The first gap of a non-separable three-dimensional optical lattice, without searching the zone

An atom in the infinite continuum has H = −(∂x² + 0.75∂y² + 0.75∂z²) + V, of period 2π in each coordinate, with

V = −0.6 C₁ − 0.6 C₂ − 0.6 C₃ + 0.2 C₄ + 0.05 C₅
C₁ = cos x
C₂ = cos y
C₃ = cos z
C₄ = cos x cos z
C₅ = cos 2x cos y

All quantities are dimensionless, and Eₙ(k) is the nth Bloch level. Bound Δ = min E₂(k) − max E₁(k).

Bounds are rounded outwards (lower ones down, upper ones up). Percentages and bounds on Δ come from the printed numbers.

First compare with separable potentials. For factors in [−1, 1], a product falls short of 1 by at most the sum of their shortfalls, and is at most the mean of their squares. Both bounds are exact at the origin:

−1 + cos x + cos z ≤ C₄ ≤ 1/2 + (1/4) cos 2x + (1/4) cos 2z
−1 + cos 2x + cos y ≤ C₅ ≤ 1/2 + (1/4) cos 4x + (1/4) cos 2y
V ≥ V₋ = −0.25 − 0.4 cos x + 0.05 cos 2x − 0.55 cos y − 0.4 cos z
V ≤ V₊ = 0.125 − 0.6 cos x + 0.05 cos 2x + 0.0125 cos 4x − 0.6 cos y + 0.0125 cos 2y − 0.6 cos z + 0.05 cos 2z

Their bands are sums of one-dimensional bands, whose edges are periodic or antiperiodic levels. Leaving out the constants:

axis | V₋: band 1 starts above | V₋: band 2 starts above | V₊: band 1 ends below
x | −0.073 | 0.422 | −0.082
y | −0.169 | 0.402 | −0.159
z | −0.097 | 0.357 | −0.153

So E₁ ≤ 0.125 − 0.082 − 0.159 − 0.153 = −0.269 and, exciting along z, E₂ ≥ −0.25 − 0.073 − 0.169 + 0.357 = −0.135. That proves Δ ≥ 0.134.

Next put walls at x, y, z = ±π. Every Bloch state is allowed by free (Neumann) walls, and every state within hard (Dirichlet) walls obeys any Bloch condition. So at all k, E₂ is at least the second free level N₂, and E₁ at most the first hard level D₁. The box's states separate by parity. Term by term V ≥ −(0.6×1 + 0.6×1 + 0.6×1 + 0.2×1 + 0.05×1) = −2.05, and subdividing the cell proves V ≥ v = −1.56.

The factor cosⁿ(x/2) vanishes on the walls, and has ⟨−∂x²⟩ = n²/(8n − 4) and ⟨cos hx⟩ = n!²/[(n − h)!(n + h)!]. The product with n = 1, 2 and 2 has kinetic energy 1/4 + 1/4 + 1/4, and ⟨C₁⟩ = 1/2, ⟨C₂⟩ = 2/3, ⟨C₃⟩ = 2/3, ⟨C₄⟩ = 1/3 and ⟨C₅⟩ = 0. So D₁ ≤ −0.283, which with the bound from V₋ gives Δ ≥ 0.148.

N₂ is the least of the second all-even free level and the other parities' lowest ones.

In large bases of sines and cosines, Ritz's method and a Schur complement, with V ≥ −1.56 on the omitted functions, give:

walls | first function | its energy | lowest level | second level
free | 1 | 0 | [−0.504, −0.503] | [0.497, 0.498]
free | sin(z/2) | 0.4875 | [0.03651, 0.03652] | –
free | sin(y/2) | 0.4875 | [0.105, 0.106] | –
free | sin(x/2) | 0.55 | [0.062, 0.063] | –
free | sin(y/2) sin(z/2) | 0.975 | [0.643, 0.644] | –
free | sin(x/2) sin(z/2) | 1.0875 | [0.725, 0.726] | –
free | sin(x/2) sin(y/2) | 1.0375 | [0.679, 0.680] | –
free | sin(x/2) sin(y/2) sin(z/2) | 1.575 | [1.343, 1.344] | –
hard | cos(x/2) cos(y/2) cos(z/2) | −0.225 | [−0.33145, −0.33144] | –

So N₂ ≥ 0.03651, from the sin(z/2) level, D₁ ≤ −0.33144, and Δ ≥ 0.36795. Conversely, E₂ ≤ 0.03652 at k = (0, 0, 1/2) and E₁ ≥ −0.33145 at (1/2, 1/2, 1/2), so Δ ≤ 0.36797. Reflected in the walls, a box's states are Bloch states, and here the walls lose nothing within the precision. Smaller bases, with at least one function for each level, fall short of that upper bound on Δ as follows.

kinetic energy up to | free functions | N₂ ≥ | D₁ ≤ | Δ ≥ | relative shortfall | time
1 | 15 | −0.65 | −0.22 | −0.43 | 217% | 85 ms
2.5 | 40 | 0.022 | −0.306 | 0.328 | 11% | 0.4 s
5 | 99 | 0.03644 | −0.33071 | 0.36715 | 0.22% | 0.3 s
10 | 247 | 0.03651 | −0.33144 | 0.36795 | 0.0054% | 0.3 s

Moving one pair of walls to 0 and 2π gives N₂ ≥ −0.415 and D₁ ≤ 0.126 for x; N₂ ≥ −0.469 and D₁ ≤ 0.242 for y; N₂ ≥ −0.46 and D₁ ≤ 0.135 for z. Each of these fails to separate the bands.